A one-dimensional cluster ABC with contact forces

The real line holds one particle A of mass 9, one particle B of mass 1 and one particle C of mass 3. H = Σpᵢ²/2mᵢ + Σgᵢⱼδ(xᵢ − xⱼ) over three pairs (ħ = 1), where g(AB) = −1, g(AC) = −1 and g(BC) = −1. Is ABC stable, and where is the bottom E of its spectrum?

Decimal bounds, including those on the margin of stability, are rounded outwards (lower ones down, upper ones up). Percentages come from the printed bounds.

A pair of reduced mass μ has the cusp exp(−κ|x|), with κ = −μg: κ(AB) = 1 × 9/10 = 9/10, κ(AC) = 1 × 9/4 = 9/4 and κ(BC) = 1 × 3/4 = 3/4. So AB is bound at −½ × 9/10 × 1 = −9/20, AC is bound at −½ × 9/4 × 1 = −9/8 and BC is bound at −½ × 3/4 × 1 = −3/8.

Hall–Post: the internal kinetic energy is the sum of the pairs' relative ones with weights (mᵢ + mⱼ)/13, and each weight divides that pair's energy. That gives E ≥ −(9/20)/(10/13) − (9/8)/(12/13) − (3/8)/(4/13) = −1209/400 = −3.0225.

Barta: E is at least the least Hψ/ψ of any positive ψ. The product ψ of the three cusps cancels every δ, and decays in each gap at the rate a = Σκ of the pairs spanning it. With vᵢ = −∂ᵢ ln ψ/mᵢ, the three orderings up to reflection have
ordering | a | v | Hψ/ψ = −Σ½mv² | probability
ABC | 63/20, 3 | −7/20, 3/20, 1 | −441/800 − 9/800 − 3/2 = −33/16 | 11/52
ACB | 63/20, 33/20 | −7/20, 1/2, 33/20 | −441/800 − 3/8 − 1089/800 = −183/80 | 5/13
BAC | 33/20, 3 | −33/20, −3/20, 1 | −1089/800 − 81/800 − 3/2 = −237/80 | 21/52
The least value, in BAC, proves E ≥ −237/80 = −2.9625. The probabilities go as 1/Πa, and averaging gives E ≤ −201/80 = −2.5125.

The v need not be a gradient. Squaring ∂ᵢ + mᵢvᵢ proves E ≥ −max Σ½mv² whenever the separation speeds of two neighbours, before and after their exchange, add up to at least −2g: 2 for AB, 2 for AC and 2 for BC. The optimum rounds to this, with v reversed and negated in mirror images.
ordering | v | Σ½mv²
ABC | −0.39, 0.24, 1.1 | 2.52825
ACB | −0.37, 0.56, 1.7 | 2.53145
BAC | −1.51, −0.14, 0.93 | 2.5256
In BAC, for instance, BA has 1.37 + 0.63 = 2 with ABC and AC has 1.07 + 0.93 = 2 with BCA. Hence E ≥ −2.53145.

For an upper bound, let the rate in a gap depend freely on the two groups that it separates: a = 3.3 for A–BC, 1.6 for B–AC and 3 for C–AB.
ordering | probability, rounded to sum to 1 | v | Σ½mv² | contacts Σga
ABC | 0.2025 | −11/30, 0.3, 1 | 2.150 | −3.3 − 3 = −6.3
ACB | 0.3798 | −11/30, 17/30, 1.6 | 2.367 | −3.3 − 1.6 = −4.9
BAC | 0.4177 | −1.6, −7/45, 1 | 2.889 | −1.6 − 3 = −4.6
The unrounded entries give E ≤ −2.5172, and sums of 3, 8 and 24 such functions give −2.5189, −2.5214 and −2.5218 (0.53 s).

Against E ≤ −2.5218, relative gaps are 20% for Hall–Post, 17% for Barta and 0.26% for the unrounded v, whose bound is −2.5283 (7 ms). Uncertified, the optimum's multipliers (and the trial state) give probability 0.443 (0.427) to BAC, 0.368 (0.373) to ACB and 0.189 (0.200) to ABC, while ⟨δ⟩ is 1.34 (1.33) for AB, 2.47 (2.48) for AC and 1.25 (1.23) for BC.

Thresholds are −9/8 for B + AC, −9/20 for C + AB and −3/8 for A + BC. So ABC is stable, by at least 1.3968 and at most 1.4033, against B + AC.